Ground state of 4 logarithmic charges on the real line beside 1 fixed charge

4 classical unit charges move on the real line, with the pair energy −ln|x − x′|. Each also has the energy U(x) = x²/2 − 2x − 5 ln|x|, from a displaced harmonic trap and a charge 5 fixed at 0. Find the lowest energy E₀, and how many charges lie on each side of 0.

Bounds, including the cost of any other n, are rounded outwards (lower ones down, upper ones up). Gaps come from the printed bounds.

With the order fixed, and the number n of charges left of 0, every term is convex, so the energy lies above its tangent plane and a stationary point is that sector's minimum. Following Stieltjes, let y = Π(x − x_i). The force on x_i from the other mobile charges is y″/(2y′), and must equal U′ = x − 2 − 5/x. So xy″ + (−2x² + 4x + 10)y′ vanishes at all 4 zeros of y, and is a multiple of y. The leading power fixes the factor as −8x + λ, with λ still free.

Moving −8xy to the left leaves a tridiagonal eigenvalue problem for λ:
1 ↦ 8x
x ↦ 6x² + 4x + 10
x² ↦ 4x³ + 8x² + 22x
x³ ↦ 2x⁴ + 12x³ + 36x²
x⁴ ↦ 16x⁴ + 52x³
The leading minors of λ minus this matrix, by the three-term recursion, are
λ
λ² − 4λ − 80
λ³ − 12λ² − 180λ + 640
λ⁴ − 24λ³ − 180λ² + 3376λ + 3840
λ⁵ − 40λ⁴ + 100λ³ + 7504λ² − 31456λ − 128000

The last has 5 real roots. Each gives a y with a different n, as isolating its zeros in interval arithmetic shows, so every sector is covered. Σx and E use the unrounded zeros.
λ | Σx | zeros | n | E, at least
−12.345 | 14.173 | 2.2, 3.08, 3.956, 4.937 | 0 | −27.507198
−2.588 | 9.294 | −1.637, 2.633, 3.625, 4.673 | 1 | −23.4523
7.553 | 4.223 | −2.039, −1.231, 3.157, 4.337 | 2 | −15.5576
18.148 | −1.074 | −2.349, −1.597, −0.978, 3.851 | 3 | −3.8129
29.232 | −6.616 | −2.614, −1.892, −1.309, −0.801 | 4 | 11.9807
Each sector attains its E, so −27.507198 ≤ E₀ ≤ −27.507197, with n = 0. Any other n costs at least 4.0 more. For n = 0, y ≈ x⁴ − 14.17x³ + 73.26x² − 163.4x + 132.3.

Cluster bounds, for comparison. Averaging over all subsets of m charges, E is 12/(m(m − 1)) times the mean energy of a subset in the weaker field tU, with t = (m − 1)/3. The same equation gives a subset's minimum. The last column is the gap per pair, relative to the unit coupling.
m | t | best positions | minimum | factor | lower bound | gap
2 | 1/3 | 2.518, 4.563 | −4.97826 | 6 | −29.870 | 39%
3 | 2/3 | 2.312, 3.512, 4.804 | −14.14879 | 2 | −28.298 | 13%